A quantum dot of 18 unit cubes in three layers

Layer 1:
· · A · ·
B C · · ·
D · · · ·
· · · · ·

Layer 2:
· · E · ·
F G H I J
K · L M ·
N · · O ·

Layer 3:
· · P · ·
· · Q · ·
· · · R ·
· · · · ·

Layers are stacked along z, with x to the right and y up the page. Bound the lowest eigenvalue λ of the continuum −∇² in the union of A to R, with ψ = 0 on its surface. Where is the coarse lower bound's slack?

Bounds are rounded outwards (lower ones down, upper ones up). Gaps come from the printed bounds.

Enlarging the dot lowers λ, so the enclosing 5×4×3 box gives λ ≥ π²(1/25 + 1/16 + 1/9) ≥ 2.108. The ball of the same volume 18, with a radius just under 1.6258, lies lower too (Faber–Krahn), so λ ≥ π²/1.6258² ≥ 3.733. Along a wall-to-wall chord of length ℓ, the kinetic energy is at least π²/ℓ² per unit probability. Summed over the axis-parallel chords through a point, 1/ℓ² is 1/25 + 1/9 + 1/4 = 361/900 in F and H; 1/9 + 1/4 + 1/4 = 11/18 in M; 1/4 + 1/4 + 1/4 = 3/4 in B; 1/25 + 1/9 + 1 = 259/225 in I; 1/9 + 1/9 + 1 = 11/9 in E; 1/25 + 1/4 + 1 = 129/100 in G; and no less in A, C, D, J, K, L, N, O, P, Q and R. So λ ≥ 361π²/900 ≥ 3.958.

A plane section, which costs at least its own lowest level (certified separately), can replace two of the chords. Each cube then pays for its section and for the chord normal to it.

normal | sections and their lower bounds | a cheapest cube | λ ≥
x | AEHLPQ 4.47; BDFKN 4.69; IMOR 8.10; CG 12.33; J 19.73 | H: 4.47 + π²/25 | 4.86
y | BCFGHIJQ 4.65; LMR 9.58; AEP 10.96; DK 12.33; N, O 19.73 | F: 4.65 + π²/9 | 5.74
z | EFGHIJKLMNO 4.00; BCD 9.58; PQ 12.33; A, R 19.73 | E: 4.00 + π²/9 | 5.09

The inscribed 2×1×2 box BCFG gives λ ≤ 3π²/2 ≤ 14.81. A better trial state mixes the normalized ground states of four boxes, each extended by zero: u₁ on BCFG (2×1×2, level 14.81), u₂ on BDFK (1×2×2, level 14.81), u₃ on FGHIJ (5×1×1, level 20.14) and u₄ on FKN (1×3×1, level 20.84). Where they overlap, (∫uᵢuⱼ, ∫∇uᵢ·∇uⱼ) is (0.360, 2.67) for u₁u₂; (0.273, 3.49) for u₁u₃; (0.129, 0.779) for u₁u₄; (0.0627, 0.335) for u₂u₃; (0.486, 6.54) for u₂u₄; (0.0624, 0.710) for u₃u₄. These are rounded to the safe side, and ψ = 10u₁ + 10u₂ + u₃ + u₄ has ∫ψ² ≥ 293.1388 and ∫|∇ψ|² ≤ 3761.28, so λ ≤ 12.84.

Hersch's method gives each shared face its own number p, and adds p∫ψ² over that face to the energy on one side and −p∫ψ² on the other, which changes nothing in total. Each cube then separates into intervals with these Robin coefficients at their ends (∞ at walls), and λ is at least the lowest cube's level. The table gives each interval's two coefficients and its ground state, with rounded constants and coordinates measured within the cube, and adds up the exact levels, each rounded down.

cube | x ends: ground state | y | z | level ≥
A | (∞, ∞): sin(πx) | (∞, ∞): sin(πy) | (∞, −3): sinh(2.98z) | 9.86 + 9.86 − 8.91 = 10.81
B | (∞, 0.1): sin(1.63x) | (1.6, ∞): sin(2.20(1−y)) | (∞, 0.2): sin(1.69z) | 2.66 + 4.83 + 2.85 = 10.34
C | (−0.1, ∞): sin(1.50(1−x)) | (∞, ∞): sin(πy) | (∞, −1.5): sinh(1.29z) | 2.26 + 9.86 − 1.66 = 10.46
D | (∞, ∞): sin(πx) | (∞, −1.6): sinh(1.43y) | (∞, 0): sin(πz/2) | 9.86 − 2.04 + 2.46 = 10.28
E | (∞, ∞): sin(πx) | (−1.5, ∞): sinh(1.29(1−y)) | (3, 0.5): sin(1.45z + 0.45) | 9.86 − 1.66 + 2.10 = 10.30
F | (∞, 0.6): sin(1.88x) | (1.5, ∞): sin(2.17(1−y)) | (−0.2, ∞): sin(1.43(1−z)) | 3.53 + 4.72 + 2.05 = 10.30
G | (−0.6, −1.9): cosh(2.03x − 0.31) | (∞, ∞): sin(πy) | (1.5, ∞): sin(2.17(1−z)) | −4.11 + 9.86 + 4.72 = 10.47
H | (1.9, 1.5): cos(1.61x − 0.87) | (1.4, 1.5): cos(1.52y − 0.74) | (∞, 2.1): sin(2.31z) | 2.60 + 2.31 + 5.33 = 10.24
I | (−1.5, 3): sinh(1.44(1−x) + 0.52) | (0.1, ∞): sin(1.63(1−y)) | (∞, ∞): sin(πz) | −2.09 + 2.66 + 9.86 = 10.43
J | (−3, ∞): sinh(2.98(1−x)) | (∞, ∞): sin(πy) | (∞, ∞): sin(πz) | −8.91 + 9.86 + 9.86 = 10.81
K | (∞, ∞): sin(πx) | (3, −1.5): sinh(1.44y + 0.52) | (0, ∞): cos(πz/2) | 9.86 − 2.09 + 2.46 = 10.23
L | (∞, −0.3): sin(1.35x) | (∞, −1.4): sinh(1.14y) | (∞, ∞): sin(πz) | 1.82 − 1.31 + 9.86 = 10.37
M | (0.3, ∞): sin(1.74(1−x)) | (3, −0.1): sin(1.12y + 0.36) | (∞, 3): sin(2.46z) | 3.03 + 1.26 + 6.03 = 10.32
N | (∞, ∞): sin(πx) | (∞, −3): sinh(2.98y) | (∞, ∞): sin(πz) | 9.86 − 8.91 + 9.86 = 10.81
O | (∞, ∞): sin(πx) | (∞, −3): sinh(2.98y) | (∞, ∞): sin(πz) | 9.86 − 8.91 + 9.86 = 10.81
P | (∞, ∞): sin(πx) | (−1.3, ∞): sinh(0.978(1−y)) | (−0.5, ∞): sin(1.17(1−z)) | 9.86 − 0.96 + 1.35 = 10.25
Q | (∞, ∞): sin(πx) | (∞, 1.3): sin(2.12y) | (−2.1, ∞): sinh(2.03(1−z)) | 9.86 + 4.49 − 4.12 = 10.23
R | (∞, ∞): sin(πx) | (∞, ∞): sin(πy) | (−3, ∞): sinh(2.98(1−z)) | 9.86 + 9.86 − 8.91 = 10.81

Hence λ ≥ 10.23, set by K and Q, which beats the planes' 5.74. Subdividing tightens this. Each row below uses the optimal p on its grid for the lower bound, and Rayleigh–Ritz with piecewise triquadratic functions for the upper one. Graded parts grow as 1:3:5 from both ends.

parts per side | numbers p | functions | lower | upper | gap/upper | time
1 | 21 | 43 | 10.32 | 12.09 | 15% | 9 ms
2 equal | 300 | 687 | 10.76 | 11.88 | 9.4% | 40 ms
4 equal | 2928 | 7231 | 11.22 | 11.76 | 4.6% | 0.4 s
4 graded | 2928 | 7231 | 11.36 | 11.72 | 3.1% | 0.5 s
6 graded | 10476 | 26543 | 11.51 | 11.70 | 1.6% | 4.3 s

With undivided cubes, the best p makes all 18 levels equal, and their Lagrange multipliers act as probabilities. On the best trial state the 18 inequalities have a total slack of 11.70 − 10.32 ≈ 1.4. The shares, uncertified, are:

cube | multiplier | trial probability | slack
H | 41.9% | 40.0% | 49.6%
I | 8.1% | 8.3% | 5.7%
Q | 8.5% | 7.4% | 4.8%
M | 9.4% | 7.4% | 8.4%
E | 6.9% | 7.2% | 3.8%
L | 7.6% | 7.1% | 4.4%
G | 6.2% | 5.5% | 10.8%
F | 1.6% | 4.5% | 3.5%
B | 1.9% | 4.1% | 4.2%
P | 3.2% | 3.3% | 0.4%
C | 1.8% | 1.9% | 1.8%
K | 0.6% | 1.3% | 0.5%
D | 0.6% | 1.2% | 0.5%
R | 1.0% | 0.4% | 0.9%
the other four together | 0.7% | 0.4% | 0.7%